Band minimum with Rashba spin–orbit coupling and a Zeeman term, in a square lattice with plane group p4gm

A spin-½ particle in the infinite plane has H = p² + 0.8 p₁σy − 0.8 p₂σx + 0.3 σz + V, where p₁ and p₂ are the components of −i∇ along ∇x and across it (on the side of ∇y), and

V = 2 C₁ − 1.5 C₂
C₁ = sin 2x sin y − sin x sin 2y
C₂ = sin 3x sin 2y − sin 2x sin 3y

Lengths are in units of a/2π and energies of (2πħ/a)²/2m, for a square of side a. Reciprocal vectors G = (h, j) have integer entries, and |G|² = h² + j². Bound its least energy E₁ over all Bloch vectors.

Bounds are rounded outwards (lower ones down, upper ones up), and squared distances are rounded up. Percentages come from the printed numbers.

Term by term V ≥ −(2×2 + 1.5×2) = −7, and subdividing the cell proves V ≥ v = −5.1. First bound E₀, the least energy of p² + V, whose eigenfunction is positive and so fully symmetric.

function | t = p² | mean square
f₁ = 1 | 0 | 1
f₂ = cos x cos y | 2 | 1/4
f₃ = cos 2x + cos 2y | 4 | 1
f₄ = sin 2x sin y − sin x sin 2y | 5 | 1/2
f₅ = cos 3x cos y + cos x cos 3y | 10 | 1/2
f₆ = sin 3x sin 2y − sin 2x sin 3y | 13 | 1/2
f₇ = cos 4x + cos 4y | 16 | 1
f₈ = cos 3x cos 3y | 18 | 1/4
f₉ = cos 4x cos 2y + cos 2x cos 4y | 20 | 1/2
f₁₀ = cos 5x cos y + cos x cos 5y | 26 | 1/2
f₁₁ = cos 4x cos 4y | 32 | 1/4
f₁₂ = cos 5x cos 3y + cos 3x cos 5y | 34 | 1/2

C₁f₁ = f₄
C₂f₁ = f₆
Vf₁ = 2 f₄ − 1.5 f₆
C₁f₄ = (1/2) f₁ − (1/2) f₂ − (1/4) f₃ + (1/2) f₅ − (1/4) f₇ − (1/2) f₈ + (1/4) f₉
C₂f₄ = (1/2) f₂ − (1/4) f₃ − (1/4) f₅ + (1/4) f₇ + (1/4) f₉ − (1/4) f₁₀ − (1/2) f₁₁ + (1/4) f₁₂
Vf₄ = f₁ − 1.75 f₂ − 0.125 f₃ + 1.375 f₅ − 0.875 f₇ − f₈ + 0.125 f₉ + 0.375 f₁₀ + 0.75 f₁₁ − 0.375 f₁₂

Orthogonal to f₁ and f₄, p² + V ≥ t + v ≥ 2 − 5.1 = −3.1. So E = −3.311 is a lower bound if the Schur complement of p² + V − E on f₁ and f₄ is nonnegative. Each other function lowers that by at most the product of its couplings over t + v − E, which leaves [[a, b], [b, c]], with
a = 3.311 − 1.125/11.211 ≥ 3.2106
c = 4.1555 − 0.765625/0.211 − 0.015625/2.211 − 0.9453125/8.211 − 0.765625/14.211 − 0.25/16.211 − 0.0078125/18.211 − 0.0703125/24.211 − 0.140625/30.211 − 0.0703125/32.211 ≥ 0.3252
b = 1
As a > 0 and ac ≥ b², E₀ ≥ −3.311. From above, f₁ + u f₄ has energy (2 u + 2.5 u²)/(1 + 0.5 u²), and u = −0.37 gives E₀ ≤ −0.372. More functions give −0.5654 ≤ E₀ ≤ −0.5653.

Without V the least energy is min [p² − √(0.64 p² + 0.09)] = −0.300625, so E₁ ≥ −5.401. Multiplying the minimizing spinor plane wave by that eigenfunction gives E₁ ≤ E₀ − 0.300625 ≤ −0.865. Completing squares, H = (p₁ + 0.4σy)² + (p₂ − 0.4σx)² − 0.32 + 0.3σz + V. A gauge field, even a matrix one, can't bring the kinetic energy below that of the spinor's modulus, so this diamagnetic inequality gives E₁ ≥ E₀ − 0.32 − 0.3 ≥ −1.186. Or give a share s of p² to the spin terms and the rest to V, and add the two parts' least energies. These rows include the best of s = 0.1, 0.2, …, 0.9:

s | spin part ≥ | lattice part ≥ | E₁ ≥
0.1 | −1.615 | −0.643 | −2.258
0.3 | −0.576 | −0.867 | −1.443
0.5 | −0.391 | −1.247 | −1.638

V's symmetries, with the spin turned to match and time reversed for each reflection, leave 1/8 of the zone, a triangle with corners Γ = (0, 0), X = (1/2, 0) and M = (1/2, 1/2). Keep 354 spinor waves, and use H ≥ p² − 0.8 |p| − 5.4 on the rest, with |p| ≥ |G| − max |k|, in a Schur complement at energy 0.5, to get a lower matrix. Cut the domain into cells, and let μ be the lower matrix's least eigenvalue at k, which is at most the lowest band there. For any point c, μ − |k − c|² is concave in k, so its least value at the corners bounds the whole cell. With rounded entries, eight triangles give E₁ ≥ −0.959:

corners | μ there | c | squared distance to c | least difference
Γ, (1/8, 0), (1/16, 1/16) | −0.951, −0.950, −0.951 | (0.06, 0) | 0.004, 0.005, 0.004 | −0.955
(1/16, 1/16), (1/8, 0), (1/8, 1/8) | −0.951, −0.950, −0.949 | (0.11, 0.06) | 0.003, 0.004, 0.005 | −0.954
(1/8, 0), (1/4, 0), (1/8, 1/8) | −0.950, −0.945, −0.949 | (0.17, 0.06) | 0.006, 0.010, 0.007 | −0.956
(1/8, 1/8), (1/4, 0), (1/4, 1/4) | −0.949, −0.945, −0.936 | (0.22, 0.11) | 0.010, 0.013, 0.021 | −0.959
(1/4, 0), (3/8, 1/8), (1/4, 1/4) | −0.945, −0.931, −0.936 | (0.25, 0.11) | 0.013, 0.016, 0.020 | −0.958
(1/4, 0), X, (3/8, 1/8) | −0.945, −0.912, −0.931 | (0.31, 0.01) | 0.004, 0.037, 0.018 | −0.949
(1/4, 1/4), X, (1/2, 1/4) | −0.936, −0.912, −0.902 | (0.35, 0.15) | 0.020, 0.045, 0.033 | −0.957
(1/4, 1/4), (1/2, 1/4), M | −0.936, −0.902, −0.889 | (0.33, 0.33) | 0.013, 0.036, 0.058 | −0.949

Ritz's value at Γ gives E₁ ≤ −0.950738. The slack is the distance to the best upper bound, as a share of E₀ − E₁ ≈ 0.385. Now bisect the worst cell repeatedly, each half keeping its parent's bound if that is better. Here the corner values and distances aren't rounded.

method | E₁ ≥ | slack | time
diamagnetic | −1.186 | 61% | –
sharing, s = 0.3 | −1.443 | 128% | –
one triangle | −1.047 | 25% | 0.2 s
eight triangles | −0.9572 | 1.7% | 1.6 s
30 triangles | −0.95093 | 0.050% | 8.2 s
120 triangles | −0.950751 | 0.0034% | 35 s

So −0.950751 ≤ E₁ ≤ −0.950738. The spin terms gain between 1.28 and 1.29 times what they do without V. At other couplings:

spin–orbit terms times | E₀ − E₁ | without V | a near-best k
0.5 | [0.319, 0.320] | 0.300 | (0, 0)
1 | [0.385, 0.386] | 0.301 | (0, 0)
1.5 | [0.596, 0.597] | 0.423 | (0.50, 0.50)